A Landau-level droplet of eight spin-polarized fermions at L = 71 with V₁ and V₃ repulsion: bounds from smaller clusters

Eight spin-polarized fermions in the plane are restricted to one Landau level, with orbitals of angular momentum 0, 1, 2, … and total angular momentum L = 71, which leaves 14,012 states. A pair of relative angular momentum m (odd) has the energy V_m = 1 at m = 1, 0.5 at m = 3 and 0 beyond. Bound the least interaction energy E.

Bounds are rounded outwards (lower ones down, upper ones up), the certificate's constant down, and the first term of each S(x) up. Gaps come from the printed numbers.

The energy is Σ V_m n_m, where n_m ≥ 0 is the mean number of pairs with that m, so conditions on the n_m bound it from below. The m of the 28 pairs sum to 8/2 times the part of L that isn't in the centre of mass, so Σ m n_m ≤ 8·71/2 = 284, a mean m ≤ 71/7. That allows n₅ = 28, so it gives only E ≥ 0.

The guiding-centre structure factor at wave number √x is a mean square. Averaged over directions, that says S(x) = 4 exp(x/2) + Σ n_m L_m(x) ≥ 0, with Laguerre's L_m. With the first term rounded up, that optimum has S(0.7) ≈ 5.68 + 28·(−0.573) ≈ −10.4. Imposing it at 19 points up to x = 5 gives 0.77, at n₁ ≈ 0.774, n₅ ≈ 15.78, n₁₇ ≈ 9.79, n₁₉ ≈ 0.0555 and n₂₃ ≈ 1.60 (rounded afterwards). The rounded certificate is V_m ≥ 0.5121 − 0.02647 m + 0.8696 L_m(0.4) + 0.2305 L_m(1) + 0.03802 L_m(1.2) for m = 1, 3, …, 71, so E ≥ 28·0.5121 − 0.02647·284 − 0.8696·4.89 − 0.2305·6.6 − 0.03802·7.29 ≥ 0.77.

Clusters give another bound. Let e_k(M) be the least energy of k particles with angular momentum M. Any k of the eight have the same energy per pair as the whole, and a mean internal M ≤ 71(k − 1)/7, so the lower convex hull of e_k over all M ≤ 71 bounds that energy. Only M near the mean are listed, but the hull also takes in the others, bounded by diagonalization or by the hull for k − 1.
k = 3, mean M ≤ 142/7: the bound on e₃(15) is already 0, so there is no gain.
k = 4, mean M ≤ 213/7: the bound on e₄(30) is already 0, so there is no gain.

From above, the best single configuration, in the orbitals 0, 1, 9, 10, 11, 12, 13, 15, has n₁, n₃, …, n₁₅ ≈ 2.71, 3.87, 4.42, 3.80, 3.02, 1.75, 1.10, 1.00 and, from all its unrounded n_m, E ≤ 4.65. Diagonalization gives 1.85, 3.17, 6.20, 3.93, 2.40, 1.56, 1.24, 1.28 and E ≤ 3.45, with one unit of L in the centre of mass.
bound | largest matrix | E ≥ | gap/3.45 | time
pairs | 1 | 0.00 | 100% | –
pairs and S(x) | 1 | 0.77 | 78% | 0.7 s
k = 3 | 52 | 0.00 | 100% | 20 ms
k = 4 | 270 | 0.00 | 100% | 60 ms

For L = 68 to 73, the best of these methods, rerun at each L, put E in [1.09, 3.98], [0.98, 3.81], [0.88, 3.45], [0.77, 3.45], [0.66, 3.45], [0.56, 3.30].